A Robin wall in a quadratic potential

(a) A particle on x > 0, with ψ′(0) = (1/4)ψ(0), has H = −d²/dx² + V with V = 2x² (ħ²/2m = 1). Enclose its lowest energy E₀.
(b) A particle on x > 0, with ψ′(0) = ψ(0), has H = −d²/dx² + V with V = 2x² (ħ²/2m = 1). Enclose its lowest energy E₀.
(c) A particle on x > 0, with ψ′(0) = (3/2)ψ(0), has H = −d²/dx² + V with V = 2x² (ħ²/2m = 1). Enclose its lowest energy E₀.

Bounds are rounded outwards (lower ones down, upper ones up). Gaps and percentages come from the rounded numbers as printed.

(a) The energy is ∫(ψ′² + Vψ²) + (1/4)ψ(0)². Completing the square with any W gives ∫((ψ′ + Wψ)² + Uψ²), with U = V + W′ − W², plus a boundary term. The boundary term is (W(0) + 1/4)ψ(0)², so W(0) = −1/4 gives E₀ ≥ inf U.

With W = ax − 1/4, inf U is largest near a = 1.41. For W = 7x/5 − 1/4, U = 2x² + 7/5 − (49x²/25 − 7x/10 + 1/16), and
  U − 4/3 = x²/25 + 7x/10 + 1/240 ≥ 0
so E₀ ≥ 4/3 > 1.333.

With W = ax/(x + 2) − 1/4, inf U is largest near a = 3.90. For W = 4x/(x + 2) − 1/4, U = 2x² + 8/(x + 2)² − (15x − 2)²/(16(x + 2)²), and
  (x + 2)²(U − 10/7) = 2x⁴ + 8x³ − 839x²/112 − 55x/28 + 57/28 = (x − 5/8)²(2x² + 21x/2 + 1087/224) + 287/2048 ≥ 0
so E₀ ≥ 10/7 > 1.428.

With W = ax/(x + 5) − 1/4, inf U is largest near a = 8.76. For W = 9x/(x + 5) − 1/4, U = 2x² + 45/(x + 5)² − 25(7x − 1)²/(16(x + 5)²), and
  (x + 5)²(U − 13/8) = 2x⁴ + 20x³ − 451x²/16 + 45x/8 + 45/16 = (x − 3/4)²(2x² + 23x + 5) + 3x²/16 + 3x/16 ≥ 0
so E₀ ≥ 13/8 = 1.625.

Upper bound. In this form of the energy a trial state needs no condition at 0. Take ψ = (1 + 3x)φ with φ = e^(−2x), so that ψ′/φ = 1 − 6x. Averaging over the normalized φ², ⟨xⁿ⁺¹⟩/⟨xⁿ⟩ = (n + 1)/4, so ⟨x⟩ = 1/4, ⟨x²⟩ = 1/8, ⟨x³⟩ = 3/32 and ⟨x⁴⟩ = 3/32. Then
  norm = ⟨9x² + 6x + 1⟩ = 9/8 + 3/2 + 1 = 29/8
  kinetic = ⟨36x² − 12x + 1⟩ = 9/2 − 3 + 1 = 5/2
  potential = ⟨18x⁴ + 12x³ + 2x²⟩ = 27/16 + 9/8 + 1/4 = 49/16
Also ψ(0)²/∫φ² = 4, so E₀ ≤ (5/2 + 49/16 + 1)/(29/8) = 105/58 < 1.811.

Take ψ = (1 + 3x + 7x²)φ with φ = e^(−3x), so that ψ′/φ = 5x − 21x². Averaging over the normalized φ², ⟨xⁿ⁺¹⟩/⟨xⁿ⟩ = (n + 1)/6, so ⟨x⟩ = 1/6, ⟨x²⟩ = 1/18, ⟨x³⟩ = 1/36, ⟨x⁴⟩ = 1/54, ⟨x⁵⟩ = 5/324 and ⟨x⁶⟩ = 5/324. Then
  norm = ⟨49x⁴ + 42x³ + 23x² + 6x + 1⟩ = 49/54 + 7/6 + 23/18 + 1 + 1 = 289/54
  kinetic = ⟨441x⁴ − 210x³ + 25x²⟩ = 49/6 − 35/6 + 25/18 = 67/18
  potential = ⟨98x⁶ + 84x⁵ + 46x⁴ + 12x³ + 2x²⟩ = 245/162 + 35/27 + 23/27 + 1/3 + 1/9 = 665/162
Also ψ(0)²/∫φ² = 6, so E₀ ≤ (67/18 + 665/162 + 3/2)/(289/54) = 1511/867 < 1.743.

So 1.625 ≤ E₀ ≤ 1.743, a gap of 6.8% of the zero-point energy. Numerically (uncertified) E₀ ≈ 1.7235. On the same scale the lower bounds 1.333, 1.428 and 1.625 miss it by 23%, 17% and 5.7%, and the upper bounds 1.811 and 1.743 by 5.1% and 1.1%.

(b) The energy is ∫(ψ′² + Vψ²) + ψ(0)². The boundary term is (W(0) + 1)ψ(0)², so W(0) = −1 gives E₀ ≥ inf U.

With W = ax − 1, inf U is largest near a = 1.41. For W = 4x/3 − 1, U = 2x² + 4/3 − (16x²/9 − 8x/3 + 1), and
  U − 1/3 = 2x²/9 + 8x/3 ≥ 0
so E₀ ≥ 1/3 > 0.33.

With W = ax/(x + 2) − 1, inf U is largest near a = 6.34. For W = 19x/(3(x + 2)) − 1, U = 2x² + 38/(3(x + 2)²) − 4(8x − 3)²/(9(x + 2)²), and
  (x + 2)²(U − 13/6) = 2x⁴ + 8x³ − 407x²/18 + 38x/3 = 2x²(x − 1)² + 12x(x − 443/432)² + 743x/15552 ≥ 0
so E₀ ≥ 13/6 > 2.16.

Upper bound. Take ψ = (1 + 4x)φ with φ = e^(−2x), so that ψ′/φ = 2 − 8x. Averaging over the normalized φ², ⟨xⁿ⁺¹⟩/⟨xⁿ⟩ = (n + 1)/4, so ⟨x⟩ = 1/4, ⟨x²⟩ = 1/8, ⟨x³⟩ = 3/32 and ⟨x⁴⟩ = 3/32. Then
  norm = ⟨16x² + 8x + 1⟩ = 2 + 2 + 1 = 5
  kinetic = ⟨64x² − 32x + 4⟩ = 8 − 8 + 4 = 4
  potential = ⟨32x⁴ + 16x³ + 2x²⟩ = 3 + 3/2 + 1/4 = 19/4
Also ψ(0)²/∫φ² = 4, so E₀ ≤ (4 + 19/4 + 4)/5 = 51/20 = 2.55.

So 2.16 ≤ E₀ ≤ 2.55, a gap of 16% of the zero-point energy. Numerically (uncertified) E₀ ≈ 2.399. On the same scale the lower bounds 0.33 and 2.16 miss it by 86% and 10%, and the upper by 6.3%.

(c) The energy is ∫(ψ′² + Vψ²) + (3/2)ψ(0)². The boundary term is (W(0) + 3/2)ψ(0)², so W(0) = −3/2 gives E₀ ≥ inf U.

With W = ax − 3/2, inf U is largest near a = 1.41. For W = x − 3/2, U = 2x² + 1 − (x² − 3x + 9/4), and
  U + 5/4 = x² + 3x ≥ 0
so E₀ ≥ −5/4 = −1.25.

With W = ax/(x + 2) − 3/2, inf U is largest near a = 8.17. For W = 8x/(x + 2) − 3/2, U = 2x² + 16/(x + 2)² − (13x − 6)²/(4(x + 2)²), and
  (x + 2)²(U − 7/4) = 2x⁴ + 8x³ − 36x² + 32x = x(x − 3/2)²(2x + 14) + 3x²/2 + x/2 ≥ 0
so E₀ ≥ 7/4 = 1.75.

Upper bound. Take ψ = (1 + 5x)φ with φ = e^(−2x), so that ψ′/φ = 3 − 10x. Averaging over the normalized φ², ⟨xⁿ⁺¹⟩/⟨xⁿ⟩ = (n + 1)/4, so ⟨x⟩ = 1/4, ⟨x²⟩ = 1/8, ⟨x³⟩ = 3/32 and ⟨x⁴⟩ = 3/32. Then
  norm = ⟨25x² + 10x + 1⟩ = 25/8 + 5/2 + 1 = 53/8
  kinetic = ⟨100x² − 60x + 9⟩ = 25/2 − 15 + 9 = 13/2
  potential = ⟨50x⁴ + 20x³ + 2x²⟩ = 75/16 + 15/8 + 1/4 = 109/16
Also ψ(0)²/∫φ² = 4, so E₀ ≤ (13/2 + 109/16 + 6)/(53/8) = 309/106 < 2.92.

So 1.75 ≤ E₀ ≤ 2.92, a gap of 43% of the zero-point energy. Numerically (uncertified) E₀ ≈ 2.703. On the same scale the lower bounds −1.25 and 1.75 miss it by 146% and 35%, and the upper by 8.0%.